Is there a bond in the 5fφ state of OHe⁹⁺?

An electron in ℝ³ has H = −½Δ − 8/r_A − 2/r_B in atomic units, with A and B fixed R apart. In ξ = (r_A+r_B)/R and η = (r_B−r_A)/R, the level that becomes 5f in the united atom, 5fφ, has axial angular momentum m = 3, one node in ξ and no node in η. With its energy E(R), does W = E + 16/R have a well, or dip under its limit at infinite R?

Bounds are rounded outwards (lower ones down, upper ones up), with distances after "good to" rounded up. The percentage and the limit on t come from the printed numbers, and are rounded down.

At large R, 5fφ becomes A's n = 5 parabolic state with n₁ = 1, n₂ = 0, at −32/25. There W ≈ −32/25 + 14/R + 15/(8R²) + 225/(32R³) (uncertified), which repels at long range through the charges 2 and 7 of the fragments.

With E = −2p²/R², 2r_Ar_B(H−E) is the sum of X = −∂(ξ²−1)∂ + 9/(ξ²−1) + p²(ξ²−1) − 10Rξ on ξ > 1 and Y = −∂(1−η²)∂ + 9/(1−η²) + p²(1−η²) − 6Rη on |η| < 1. X's second eigenvalue α and Y's lowest β grow with p and cancel at the level, so 5fφ lies above a trial energy exactly when α + β > 0 there. On Laguerre and Legendre series, X and Y are diagonal plus a sum of squares. Dropping the squares beyond a cut gives exact floors under α and β, and zeroing the coefficients beyond it gives ceilings. At R = 30, cuts at N Laguerre and L Legendre terms give:
N | L | W ≥ | W ≤ | above −32/25?
3 | 8 | −1.911 | −0.632 | undecided
3 | 10 | −1.510 | −0.733 | undecided
3 | 12 | −1.129 | −0.785 | yes
3 | 14 | −0.877 | −0.805 | yes
3 | 16 | −0.819 | −0.810 | yes
3 | 18 | −0.812 | −0.810 | yes

By the virial theorem the product RE falls as R grows, with slope −⟨−½Δ⟩. So a floor under E at R keeps W ≥ −32/25 inwards as far as (RE + 16)/(−32/25). From R = 50:
E(50) ≥ −1.32, so RW ≥ 50×(−1.32) + 16 = −50, good to 40.
E(40) ≥ −1.33, so RW ≥ 40×(−1.33) + 16 = −37.2, good to 30.
E(30) ≥ −1.35, so RW ≥ 30×(−1.35) + 16 = −24.5, good to 20.
E(20) ≥ −1.38, so RW ≥ 20×(−1.38) + 16 = −11.6, good to 10.
E(10) ≥ −1.46, so RW ≥ 10×(−1.46) + 16 = 1.4, which isn't negative.
These 5 steps (60 ms) prove W ≥ −32/25 for all R ≤ 50. They exclude neither a well above −32/25 nor one beyond 50. The 14/R alone would allow steps of 14/(32/25) ≈ 10.9; the first is 10, and the shortest but the last 10.

At R = 30, E ≤ −1.3443 lies at least 0.0643 under −32/25, which is at least 12% of the repulsion 16/30. Multiplying both charges by t and dividing R by t multiplies E by t² and the repulsion by t³, so 5fφ would dip under its limit for t < 0.12.